Ground state of a quantum tree with five Dirichlet ends

The wires are AB, AD, BC, BE, CF, EG, FH, FI, IJ, IK, JL, LM, AO, CO, EO, JO, LO of length 1. On each, the Hamiltonian is −d²/dx². At an end marked O, ψ = 0. At the vertices A to M, ψ is continuous and its outgoing slopes add up to zero. Bound the lowest level λ₁.

Bounds are rounded outwards (lower ones down, upper ones up), and the tabulated energies are rounded up. Gaps come from the printed bounds.

The total length is 17, and cutting AD, EG, FH, IK or LM would isolate a part from O, so rearrangement onto an interval with one free end gives λ₁ ≥ π²/1156 ≥ 0.00853.

The torsion function w solves −w″ = 1. Its vertex values, named after the vertices, obey Σ(own − neighbour's)/ℓ = Σℓ/2, summed over a vertex's wires, of lengths ℓ:

6A − 2B − 2D = 3
−2A + 6B − 2C − 2E = 3
−2B + 6C − 2F = 3
−2A + 2D = 1
−2B + 6E − 2G = 3
−2C + 6F − 2H − 2I = 3
−2E + 2G = 1
−2F + 2H = 1
−2F + 6I − 2J − 2K = 3
−2I + 6J − 2L = 3
−2I + 2K = 1
−2J + 6L − 2M = 3
−2L + 2M = 1

So (A, B, C, D, E, F, G, H, I, J, K, L, M) = (71, 90, 89, 84, 71, 138, 84, 151, 135, 80, 148, 66, 79)/26.

wire | ℓ | w, with x from the first end | maximum | ∫w | ∫w²
AB | 1 | 71/26 + 16x/13 − x²/2 | 45/13 at B | 124/39 | 10.16
AD | 1 | 71/26 + x − x²/2 | 42/13 at D | 3.0641 | 9.41
BC | 1 | 45/13 + 6x/13 − x²/2 | 3.568 at x = 6/13 | 3.5256 | 12.43
BE | 1 | 45/13 − 3x/13 − x²/2 | 45/13 at B | 124/39 | 10.16
CF | 1 | 89/26 + 31x/13 − x²/2 | 69/13 at F | 4.4487 | 20.09
EG | 1 | 71/26 + x − x²/2 | 42/13 at G | 3.0641 | 9.41
FH | 1 | 69/13 + x − x²/2 | 151/26 at H | 220/39 | 31.84
FI | 1 | 69/13 + 5x/13 − x²/2 | 5.382 at x = 5/13 | 16/3 | 28.45
IJ | 1 | 135/26 − 21x/13 − x²/2 | 135/26 at I | 4.2179 | 18.17
IK | 1 | 135/26 + x − x²/2 | 74/13 at K | 5.5256 | 30.55
JL | 1 | 40/13 − x/26 − x²/2 | 40/13 at J | 2.8910 | 8.38
LM | 1 | 33/13 + x − x²/2 | 79/26 at M | 112/39 | 8.27
AO | 1 | 71/26 − 29x/13 − x²/2 | 71/26 at A | 1.4487 | 2.72
CO | 1 | 89/26 − 38x/13 − x²/2 | 89/26 at C | 70/39 | 4.20
EO | 1 | 71/26 − 29x/13 − x²/2 | 71/26 at E | 1.4487 | 2.72
JO | 1 | 40/13 − 67x/26 − x²/2 | 40/13 at J | 1.6218 | 3.42
LO | 1 | 33/13 − 53x/26 − x²/2 | 33/13 at L | 1.3526 | 2.37

For a positive function, the least value of −w″/w is a lower bound (Barta), so λ₁ ≥ 1/max w ≥ 0.1721. As a trial state, w gives λ₁ ≤ ∫w/∫w² ≈ 54.609/212.75, at most 0.2567.

Grounding one more vertex (ψ = 0 there) gives a lowest level of at most λ₂. The new torsion function peaks at 5.427 for A, 5 for B, 91/22 for C, 5.608 for D, 5.427 for E, 27/10 for F, 5.608 for G, 3.854 for H, 93/32 for I, 97/22 for J, 4.006 for K, 53/10 for L and 5.570 for M. With F grounded it has A = 11/5, B = 12/5, C = 13/10, D = 27/10, E = 11/5, G = 27/10, H = 1/2, I = 15/8, J = 7/4, K = 19/8, L = 15/8, M = 19/8 and peaks at D and at G, so Barta gives λ₂ ≥ 0.370.

With more digits, the energy of w is 54.6090/212.747 ≈ 0.25669, and its variance is 17/212.747 − 0.25669² ≈ 0.01402. Temple's bound is 0.25669 − 0.01402/(0.37 − 0.25669), so λ₁ ≥ 0.1329, no better than Barta's 0.1721. Each further step solves −v″ = w and replaces w by v. The table gives its energy and variance, and Temple's bound both with λ₂ ≥ 0.37 and with λ₂ ≥ 0.472, which an exact count of levels proves.

step | upper | variance | lower, with 0.37 | with 0.472 | smaller gap/upper | time so far
1 | 0.2567 | 0.01402 | 0.1329 | 0.1915 | 25% | 1 ms
2 | 0.2425 | 0.000972 | 0.2348 | 0.2382 | 1.8% | 4 ms
3 | 0.23997 | 0.000186 | 0.23853 | 0.23916 | 0.34% | 7 ms
4 | 0.239434 | 4.08×10⁻⁵ | 0.23912 | 0.23925 | 0.077% | 9 ms